Bounds along a uniform stretch of LiH₆⁷⁺ (centred octahedron)

Two electrons move in the continuum around fixed nuclei: H(1) and H(2) are the poles of a regular octahedron and H(3), H(4), H(5) and H(6) go round its equator, all at a distance R from Li at its centre. In atomic units Ĥ = h₁ + h₂ + 1/r₁₂ + 27.9852…/R, with h = −∇²/2 − 3/r_Li − 1/r_H(1) − 1/r_H(2) − 1/r_H(3) − 1/r_H(4) − 1/r_H(5) − 1/r_H(6), and the last term of Ĥ is the Coulomb energy among the centres. The point group is Oh, with Li at (0, 0, 0)R and H(1) at (0, 1.00, 0)R and the others placed by symmetry. Enclose the lowest singlet and triplet at R = 1, 1.5 and 3, and the two-electron levels between those sizes.

Bounds are rounded outwards (lower ones down, upper ones up), with a²L rounded down and the tangents' coefficients up. Gaps come from the printed numbers.

Certified lower bounds on the lowest few levels of h are:

R | 1a₁g | 2a₁g | 1t₁u | 1eg
1 | −10.465 | −5.416 | −6.151 | −4.336
1.5 | −8.501 | −4.649 | −4.880 | −3.800
3 | −6.501 | −3.134 | −3.133 | −2.610

The electrons' repulsion is positive, so filling those levels gives a lower bound, called bare. Bazley's bound restores part of the repulsion, by the Cauchy–Schwarz inequality 1/r₁₂ ≥ (Q r₁₂ Q)⁻¹ on a set Q of orbital pairs. Correlated Gaussians give the upper bound. If that lies below Bazley's bound ρ on the next level of the same symmetry (or a later one, if several are treated together), their residual, weighted by the inverse kinetic energy, gives a third lower bound (Temple and Lehmann). The lowest singlet has no node and so is totally symmetric, while for other spins the lower bounds are taken over every symmetry and Gaussians are tried in the likeliest. The leading configurations' weights are uncertified. These first tables omit the Coulomb energy among the centres, and give in brackets the gap to the upper bound as a share of the trial function's mean electron repulsion W.

R | lowest singlet found | W | bare | Bazley | ρ | best enclosure
1 | ¹A₁g (1a₁g)² 98% | 1.669 | −20.930 | −19.268 (8.1%) | −14.834 | [−19.13432, −19.13311] (0.072%)
1.5 | ¹A₁g (1a₁g)² 97% | 1.580 | −17.002 | −15.418 (9.2%) | −12.284 | [−15.27409, −15.27266] (0.091%)
3 | ¹A₁g (1a₁g)² 96% | 1.568 | −13.002 | −11.437 (10%) | −9.05 | [−11.280594, −11.279964] (0.040%)

R | lowest triplet found | W | bare | Bazley | ρ | best enclosure
1 | ³T₁u 1a₁g 1t₁u 99% | 0.912 | −16.616 | −15.699 (2.7%) | −13.285 | [−15.675133, −15.674328] (0.088%)
1.5 | ³T₁u 1a₁g 1t₁u 98% | 0.755 | −13.381 | −12.611 (2.6%) | −10.841 | [−12.59259, −12.59157] (0.14%)
3 | ³A₁g 1a₁g 2a₁g 96%, 1a₁g 3a₁g 3% | 0.490 | −9.635 | −9.112 (1.3%) | −8.651 | [−9.112, −9.1058] (1.3%)

The other symmetries are above −12.455 at R = 1.5 and above −9.03164 at 3, so ³T₁u and ³A₁g cross between those sizes.

R | triplet − singlet with Bazley's bounds | with the best
1 | [3.43411, 3.593672] | [3.457977, 3.459992]
1.5 | [2.66166, 2.82643] | [2.68007, 2.68252]
3 | [2.167964, 2.3312] | [2.167964, 2.174794]

Scaling lengths by R turns R²Ĥ into a kinetic energy plus R times a fixed potential, so for the total energy R²E is concave. At each size a, adding the centres' unrounded energy gives totals L ≤ E ≤ U. Chords of a²L bound R²E from below, and the trial function, of kinetic energy T, gives the tangent a²T + a(U − T)R from above. U is raised by 0.0001, which covers the rounding of T for R ≥ a/2.

a | singlet [L, U] | T | a²L | tangent | halfway to the next size
1 | [8.8509, 8.8523] | 7.9360 | 8.8509 | 7.9360 + 0.9163R | E(1.25) ∈ [5.26, 5.82]
1.5 | [3.3827, 3.3843] | 7.3504 | 7.6110 | 16.5384 − 5.9491R | E(2.25) ∈ [−1.0, 0.7]
3 | [−1.9522, −1.9514] | 7.2794 | −17.5698 | 65.5146 − 27.6924R | —

a | triplet [L, U] | T | a²L | tangent | halfway to the next size
1 | [12.3101, 12.3111] | 7.0888 | 12.3101 | 7.0888 + 5.2223R | E(1.25) ∈ [8.30, 8.72]
1.5 | [6.0642, 6.0654] | 5.9734 | 13.6444 | 13.4402 + 0.1380R | E(2.25) ∈ [1.5, 2.7]
3 | [0.2164, 0.2228] | 5.3002 | 1.9476 | 47.7018 − 15.2322R | —